Power iteration with two-sided bounds for the Bose–Hubbard model on a ring of seven sites

The bonds ⟨ij⟩ are 1–2, 1–7, 2–3, 3–4, 4–5, 5–6, 6–7. N bosons have H = −Σ t(bᵢ†bⱼ + bⱼ†bᵢ) + Σ U nᵢ(nᵢ − 1)/2. Enclose the lowest eigenvalue E₀ for
  (a) N = 2; t = 1; U = 6
  (b) N = 2; t = 1; U = 20
  (c) N = 2; t = 1; U = −1
  (d) N = 2; t = 2; U = −1

Bounds are rounded outwards (lower ones down, upper ones up). Percentages come from the rounded numbers as printed.

(a) Use the symmetric wavefunction ψ of the N positions, labelled by the sites' occupations. A hop from a site with n bosons then carries a factor n. No off-diagonal element is positive, so by Perron–Frobenius some ground state is nonnegative and has every symmetry. Up to the site permutations (1 2 3 4 5 6 7) and (1 2)(3 7)(4 6), the amplitudes (with their weights) are ψ₁ on 2000000 (7), ψ₂ on 1100000 (14), ψ₃ on 1010000 (14), ψ₄ on 1001000 (14). The weight w counts the configurations that share an amplitude, times N!/Π nᵢ!. H is symmetric for the squared norm Σ wψ², and ⟨H⟩ = Σ wψ(Hψ)/Σ wψ². On the amplitudes, H acts as
  (Hψ)₁ = 6ψ₁ − 4ψ₂
  (Hψ)₂ = −2ψ₁ − 2ψ₃
  (Hψ)₃ = −2ψ₂ − 2ψ₄
  (Hψ)₄ = −2ψ₃ − 2ψ₄

For any positive ψ, E₀ lies between the least and the greatest ratio Hψ/ψ (Collatz–Wielandt), taken entry by entry. A well-chosen constant minus H amplifies the ground state. Apply 5 − H repeatedly, removing common factors. Each row gives valid bounds, rounded outwards, with the first entry that sets each, and the best are kept:
ψ | Hψ | least ratio | greatest ratio
(1, 1, 1, 1) | (2, −4, −4, −4) | −4.0000 (ψ₂) | 2.0000 (ψ₁)
(1, 3, 3, 3) | (−6, −8, −12, −12) | −6.0000 (ψ₁) | −2.6666 (ψ₂)
(11, 23, 27, 27) | (−26, −76, −100, −108) | −4.0000 (ψ₄) | −2.3636 (ψ₁)
(81, 191, 235, 243) | (−278, −632, −868, −956) | −3.9342 (ψ₄) | −3.3089 (ψ₂)
The last ψ has ⟨H⟩ = −7955626/2156497 ≤ −3.6891.

Hence −3.9342 ≤ E₀ ≤ −3.6891, a gap of 6.6% of the trial energy's depth below the best unsymmetrized configuration (at 0). Numerically (uncertified) E₀ ≈ −3.7152, so the lower bound has 89% of the slack.

(b) Now
  (Hψ)₁ = 20ψ₁ − 4ψ₂
  (Hψ)₂ = −2ψ₁ − 2ψ₃
  (Hψ)₃ = −2ψ₂ − 2ψ₄
  (Hψ)₄ = −2ψ₃ − 2ψ₄

Apply 17 − H repeatedly:
ψ | Hψ | least ratio | greatest ratio
(1, 1, 1, 1) | (16, −4, −4, −4) | −4.0000 (ψ₂) | 16.0000 (ψ₁)
(1, 21, 21, 21) | (−64, −44, −84, −84) | −64.0000 (ψ₁) | −2.0952 (ψ₂)
(81, 401, 441, 441) | (16, −1044, −1684, −1764) | −4.0000 (ψ₄) | 0.1976 (ψ₁)
The last ψ has ⟨H⟩ = −27139896/7742609 ≤ −3.5052.

Hence −4 ≤ E₀ ≤ −3.5052, a gap of 14% of the trial energy's depth below the best unsymmetrized configuration (at 0). Numerically E₀ ≈ −3.6437, so the lower bound has 72% of the slack.

(c) Now
  (Hψ)₁ = −ψ₁ − 4ψ₂
  (Hψ)₂ = −2ψ₁ − 2ψ₃
  (Hψ)₃ = −2ψ₂ − 2ψ₄
  (Hψ)₄ = −2ψ₃ − 2ψ₄

Apply 1 − H repeatedly:
ψ | Hψ | least ratio | greatest ratio
(1, 1, 1, 1) | (−5, −4, −4, −4) | −5.0000 (ψ₁) | −4.0000 (ψ₂)
(6, 5, 5, 5) | (−26, −22, −20, −20) | −4.4000 (ψ₂) | −4.0000 (ψ₃)
(32, 27, 25, 25) | (−140, −114, −104, −100) | −4.3750 (ψ₁) | −4.0000 (ψ₄)
(172, 141, 129, 125) | (−736, −602, −532, −508) | −4.2791 (ψ₁) | −4.0640 (ψ₄)
(908, 743, 661, 633) | (−3880, −3138, −2752, −2588) | −4.2732 (ψ₁) | −4.0884 (ψ₄)
The last ψ has ⟨H⟩ = −105704620/25226474 ≤ −4.1902.

Hence −4.2732 ≤ E₀ ≤ −4.1902, a gap of 2.6% of the trial energy's depth below the best unsymmetrized configuration (at −1). Numerically E₀ ≈ −4.1933, so the lower bound has 96% of the slack.

(d) Now
  (Hψ)₁ = −ψ₁ − 8ψ₂
  (Hψ)₂ = −4ψ₁ − 4ψ₃
  (Hψ)₃ = −4ψ₂ − 4ψ₄
  (Hψ)₄ = −4ψ₃ − 4ψ₄

Apply 2 − H repeatedly:
ψ | Hψ | least ratio | greatest ratio
(1, 1, 1, 1) | (−9, −8, −8, −8) | −9.0000 (ψ₁) | −8.0000 (ψ₂)
(11, 10, 10, 10) | (−91, −84, −80, −80) | −8.4000 (ψ₂) | −8.0000 (ψ₃)
(113, 104, 100, 100) | (−945, −852, −816, −800) | −8.3629 (ψ₁) | −8.0000 (ψ₄)
The last ψ has ⟨H⟩ = (−747495 − 1240512 − 1142400 − 1120000)/(89383 + 151424 + 140000 + 140000) ≤ −8.1611.

Hence −8.3629 ≤ E₀ ≤ −8.1611, a gap of 2.8% of the trial energy's depth below the best unsymmetrized configuration (at −1). Numerically E₀ ≈ −8.1656, so the lower bound has 98% of the slack.